Local energies for hard-core bosons on a graph of six sites and eight bonds

The bonds ⟨ij⟩ are 1–2, 1–3, 1–4, 2–3, 2–4, 3–4, 4–5, 5–6. N bosons, at most one to a site, have H = Σ [V nᵢnⱼ − t(bᵢ†bⱼ + bⱼ†bᵢ)]. Enclose the lowest eigenvalue E₀ for
  (a) N = 2; t = 1 on 1–2, 1–3, 2–3 and 2 elsewhere; V = −2 on 5–6, −4 on 1–2, 1–3, 2–3 and 3 elsewhere
  (b) N = 2; t = 2 on 5–6 and 1 elsewhere; V = 4 on 5–6 and −2 elsewhere
  (c) N = 2; t = 3; V = −1

Bounds are rounded outwards (lower ones down, upper ones up). Percentages come from the rounded numbers as printed.

(a) No off-diagonal element is positive, so by Perron–Frobenius some ground state is nonnegative and has every symmetry. Up to the site permutations (1 2 3) and (1 2), the amplitudes (with their weights) are ψ₁ on 110000 (3), ψ₂ on 100100 (3), ψ₃ on 100010 (3), ψ₄ on 100001 (3), ψ₅ on 000110 (1), ψ₆ on 000101 (1), ψ₇ on 000011 (1). The weight w counts the configurations that share an amplitude. H is symmetric for the squared norm Σ wψ², and ⟨H⟩ = Σ wψ(Hψ)/Σ wψ². On the amplitudes, H acts as
  (Hψ)₁ = −6ψ₁ − 4ψ₂
  (Hψ)₂ = −4ψ₁ + ψ₂ − 2ψ₃
  (Hψ)₃ = −2ψ₂ − 2ψ₃ − 2ψ₄ − 2ψ₅
  (Hψ)₄ = −2ψ₃ − 2ψ₄ − 2ψ₆
  (Hψ)₅ = −6ψ₃ + 3ψ₅ − 2ψ₆
  (Hψ)₆ = −6ψ₄ − 2ψ₅ − 2ψ₇
  (Hψ)₇ = −2ψ₆ − 2ψ₇
The row sums are −10, −5, −8, −6, −5, −10, −4, so E₀ ≥ −10 (Gershgorin).

For any positive ψ, the lowest level is a weighted average of the entry-by-entry ratios Hψ/ψ, as the overlap of ψ with that nonnegative ground state shows. So the least ratio is a lower bound (Barta), while ⟨H⟩ is an upper bound. ψ = (5, 3, 3, 2, 3, 3, 1) gives Hψ = (−42, −23, −22, −16, −15, −20, −8), with ratios of about −8.4, −7.67, −7.33, −8, −5, −6.67, −8. The least gives E₀ ≥ −42/5 = −8.4, and ⟨H⟩ = (−630 − 207 − 198 − 96 − 45 − 60 − 8)/(75 + 27 + 27 + 12 + 9 + 9 + 1) = −7.775.

ψ = (19, 10, 7, 4, 5, 5, 2) gives Hψ = (−154, −80, −52, −32, −37, −38, −14), with ratios of about −8.11, −8, −7.43, −8, −7.4, −7.6, −7. The least gives E₀ ≥ −154/19 ≥ −8.1053, and ⟨H⟩ = (−8778 − 2400 − 1092 − 384 − 185 − 190 − 28)/(1083 + 300 + 147 + 48 + 25 + 25 + 4) ≤ −8.0006.

ψ = (85, 43, 24, 13, 16, 15, 5) gives Hψ = (−682, −345, −192, −104, −126, −120, −40), with ratios of about −8.02, −8.02, −8, −8, −7.875, −8, −8. The least gives E₀ ≥ −682/85 ≥ −8.0236, and ⟨H⟩ = (−173910 − 44505 − 13824 − 4056 − 2016 − 1800 − 200)/(21675 + 5547 + 1728 + 507 + 256 + 225 + 25) ≤ −8.0202.

Hence −8.0236 ≤ E₀ ≤ −8.0202, a gap of 0.085% of the trial energy's depth below the best unsymmetrized configuration (at −4). Numerically (uncertified) E₀ ≈ −8.02033, so the lower bound has 96% of the slack.

(b) Now
  (Hψ)₁ = −4ψ₁ − 2ψ₂
  (Hψ)₂ = −2ψ₁ − 4ψ₂ − ψ₃
  (Hψ)₃ = −ψ₂ − 2ψ₃ − 2ψ₄ − ψ₅
  (Hψ)₄ = −2ψ₃ − 2ψ₄ − ψ₆
  (Hψ)₅ = −3ψ₃ − 2ψ₅ − 2ψ₆
  (Hψ)₆ = −3ψ₄ − 2ψ₅ − ψ₇
  (Hψ)₇ = −ψ₆ + 4ψ₇
The row sums are −6, −7, −6, −5, −7, −6, 3, so E₀ ≥ −7.

ψ = (5, 6, 4, 3, 5, 4, 1) gives Hψ = (−32, −38, −25, −18, −30, −20, 0), with ratios of about −6.4, −6.33, −6.25, −6, −6, −5, 0. The least gives E₀ ≥ −32/5 = −6.4, and ⟨H⟩ = (−480 − 684 − 300 − 162 − 150 − 80)/(75 + 108 + 48 + 27 + 25 + 16 + 1) = −464/75 ≤ −6.1866.

ψ = (14, 16, 9, 6, 10, 7, 1) gives Hψ = (−88, −101, −56, −37, −61, −39, −3), with ratios of about −6.29, −6.31, −6.22, −6.17, −6.1, −5.57, −3. The least gives E₀ ≥ −101/16 = −6.3125, and ⟨H⟩ = (−3696 − 4848 − 1512 − 666 − 610 − 273 − 3)/(588 + 768 + 243 + 108 + 100 + 49 + 1) ≤ −6.2509.

ψ = (53, 60, 30, 19, 30, 19, 2) gives Hψ = (−332, −376, −188, −117, −188, −119, −11), with ratios of about −6.26, −6.27, −6.27, −6.16, −6.27, −6.26, −5.5. The least gives E₀ ≥ −94/15 ≥ −6.2667, and ⟨H⟩ = (−52788 − 67680 − 16920 − 6669 − 5640 − 2261 − 22)/(8427 + 10800 + 2700 + 1083 + 900 + 361 + 4) ≤ −6.2607.

Hence −6.2667 ≤ E₀ ≤ −6.2607, a gap of 0.14% of the trial energy's depth below the best unsymmetrized configuration (at −2). Numerically E₀ ≈ −6.26096, so the lower bound has 96% of the slack.

(c) Now
  (Hψ)₁ = −7ψ₁ − 6ψ₂
  (Hψ)₂ = −6ψ₁ − 7ψ₂ − 3ψ₃
  (Hψ)₃ = −3ψ₂ − 6ψ₃ − 3ψ₄ − 3ψ₅
  (Hψ)₄ = −3ψ₃ − 6ψ₄ − 3ψ₆
  (Hψ)₅ = −9ψ₃ − ψ₅ − 3ψ₆
  (Hψ)₆ = −9ψ₄ − 3ψ₅ − 3ψ₇
  (Hψ)₇ = −3ψ₆ − ψ₇
The row sums are −13, −16, −15, −12, −13, −15, −4, so E₀ ≥ −16.

ψ = (5, 6, 5, 3, 4, 3, 1) gives Hψ = (−71, −87, −69, −42, −58, −42, −10), with ratios −14.2, −14.5, −13.8, −14, −14.5, −14, −10. The least gives E₀ ≥ −29/2 = −14.5, and ⟨H⟩ = (−1065 − 1566 − 1035 − 378 − 232 − 126 − 10)/(75 + 108 + 75 + 27 + 16 + 9 + 1) = −4412/311 ≤ −14.1864.

ψ = (14, 17, 13, 8, 11, 8, 2) gives Hψ = (−200, −242, −186, −111, −152, −111, −26), with ratios of about −14.29, −14.24, −14.31, −13.875, −13.82, −13.875, −13. The least gives E₀ ≥ −186/13 ≥ −14.3077, and ⟨H⟩ = (−8400 − 12342 − 7254 − 2664 − 1672 − 888 − 52)/(588 + 867 + 507 + 192 + 121 + 64 + 4) ≤ −14.2005.

ψ = (74, 89, 66, 38, 54, 38, 9) gives Hψ = (−1052, −1265, −939, −540, −762, −531, −123), with ratios of about −14.22, −14.21, −14.23, −14.21, −14.11, −13.97, −13.67. The least gives E₀ ≥ −313/22 ≥ −14.2273, and ⟨H⟩ = (−233544 − 337755 − 185922 − 61560 − 41148 − 20178 − 1107)/(16428 + 23763 + 13068 + 4332 + 2916 + 1444 + 81) ≤ −14.2057.

Hence −14.2273 ≤ E₀ ≤ −14.2057, a gap of 0.16% of the trial energy's depth below the best unsymmetrized configuration (at −1). Numerically E₀ ≈ −14.2061, so the lower bound has 98% of the slack.